Borromean windows of AABB and its parts, in soft-core wells

Particles move in the three-dimensional continuum at zero total momentum, with H = Σkᵢpᵢ² + gΣxᵢⱼ v(rᵢⱼ), p = −i∇ and v(r) = 4 exp(−(r/0.3)²) − exp(−r²). Here k = ħ²/2m is 1/5 for A and 1 for B, and x is 0.27 for AA, 1 for AB and 1.3 for BB. Like particles are bosons. For AAB, ABB and AABB, numbered as written, bound the critical g above which H has negative spectrum. Which can be bound while none of their parts is?

Bounds are rounded outwards (lower ones down, upper ones up), which can only narrow a proved window. The table's ratios come from the printed bounds, and are also rounded outwards.

Counting nodes at zero energy shows that p² + gv first binds at g₀ ∈ [3.2572, 3.2573]. So a pair binds at g₀(kᵢ + kⱼ)/x, which is in [4.825, 4.826] for AA, [3.908, 3.909] for AB and [5.011, 5.012] for BB.
If the kinetic energy T is at least Σaᵢⱼpᵢⱼ², with each pᵢⱼ conjugate to rᵢⱼ, then H ≥ 0 for g ≤ g₀ min(a/x). The naive shares (kᵢ + kⱼ)/(number of bodies − 1) drop each pair's overall motion, and Hall and Post's (kᵢ + kⱼ)(mᵢ + mⱼ)/Σm do not. Better still, take a simplex with squared edges Dᵢⱼ, put (Dⱼₗ − Dᵢₗ)/2Dᵢⱼ of each spectator's pₗ into pᵢⱼ, match T whenever pᵢ = −pⱼ and the rest vanish, and tune D until a is nearly proportional to x. Shares and their equations are exact rationals, used unrounded, and decimals of a/x are rounded down. In the other direction, a trial state has negative energy above g = ⟨T⟩/⟨−Σxv⟩.

AAB. For AA and AB, the naive a/x = (20/27, 3/5) gives 1.954, and Hall and Post's (1.346, 0.6545) gives 2.131. Edges D₁₂ = 17 and D₁₃ = 25 give p₁₂ = (p₁ − p₂)/2 and p₁₃ = (p₁ − p₃)/2 + (4/25)p₂. Matching needs
a₁₂ + 0.2312 a₁₃ = 0.4
(1/4) a₁₂ + 1.4356 a₁₃ = 1.2
so T ≈ 0.2154 p₁₂² + 0.7984 (p₁₃² + p₂₃²). Now a/x ≥ (0.7978, 0.7983), and nothing binds up to 2.598.

ABB. For AB and BB, the naive a/x = (3/5, 10/13) gives 1.954, and Hall and Post's (36/35, 0.4395) gives only 1.431. Edges D₁₂ = 25 and D₂₃ = 36 give p₁₂ = (p₁ − p₂)/2 + (11/50)p₃ and p₂₃ = (p₂ − p₃)/2. Matching needs
(674/625) a₁₂ + (1/4) a₂₃ = 6/5
(648/625) a₁₂ + a₂₃ = 2
so T = (875/1024) (p₁₂² + p₁₃²) + (713/640) p₂₃². Now a/x ≥ (0.8544, 0.8569), and nothing binds up to 2.782.

AABB. For AA, AB and BB, the naive a/x = (0.4938, 2/5, 20/39) gives 1.302, and Hall and Post's (1.234, 3/5, 10/39) gives only 0.835. Edges D₁₂ = 34, D₁₃ = 55 and D₃₄ = 77 give p₁₂ = (p₁ − p₂)/2, p₁₃ = (p₁ − p₃)/2 + (21/110)p₂ + (1/5)p₄ and p₃₄ = (p₃ − p₄)/2. Matching needs
a₁₂ + 0.3821 a₁₃ ≈ 0.4
(1/4) a₁₂ + 1.5674 a₁₃ + (1/4) a₃₄ ≈ 1.2
(49/25) a₁₃ + a₃₄ = 2
so T ≈ 0.1665 p₁₂² + 0.6111 (p₁₃² + p₁₄² + p₂₃² + p₂₄²) + 0.8023 p₃₄². Now a/x ≥ (0.6166, 0.6110, 0.6171), and nothing binds up to 1.990.

Sums of correlated Gaussians (their number and time in brackets) give upper bounds. The last column is the critical g relative to the g at which one of the cluster's pairs first binds, so it is at most 1.
cluster | critical g ≥ | ≤, small basis | ≤, large basis | ratio
AAB | 2.598 | 3.128 (8, 0.1 s) | 3.105 (32, 1.2 s) | [0.664, 0.795]
ABB | 2.782 | 3.353 (8, 0.1 s) | 3.319 (32, 1.2 s) | [0.711, 0.850]
AABB | 1.990 | 2.537 (10, 0.3 s) | 2.520 (48, 6.8 s) | [0.509, 0.645]
AAB is bound with no bound part for 3.105 < g ≤ 3.908. ABB is bound with no bound part for 3.319 < g ≤ 3.908. AABB is bound with no bound part for 2.520 < g ≤ 2.598.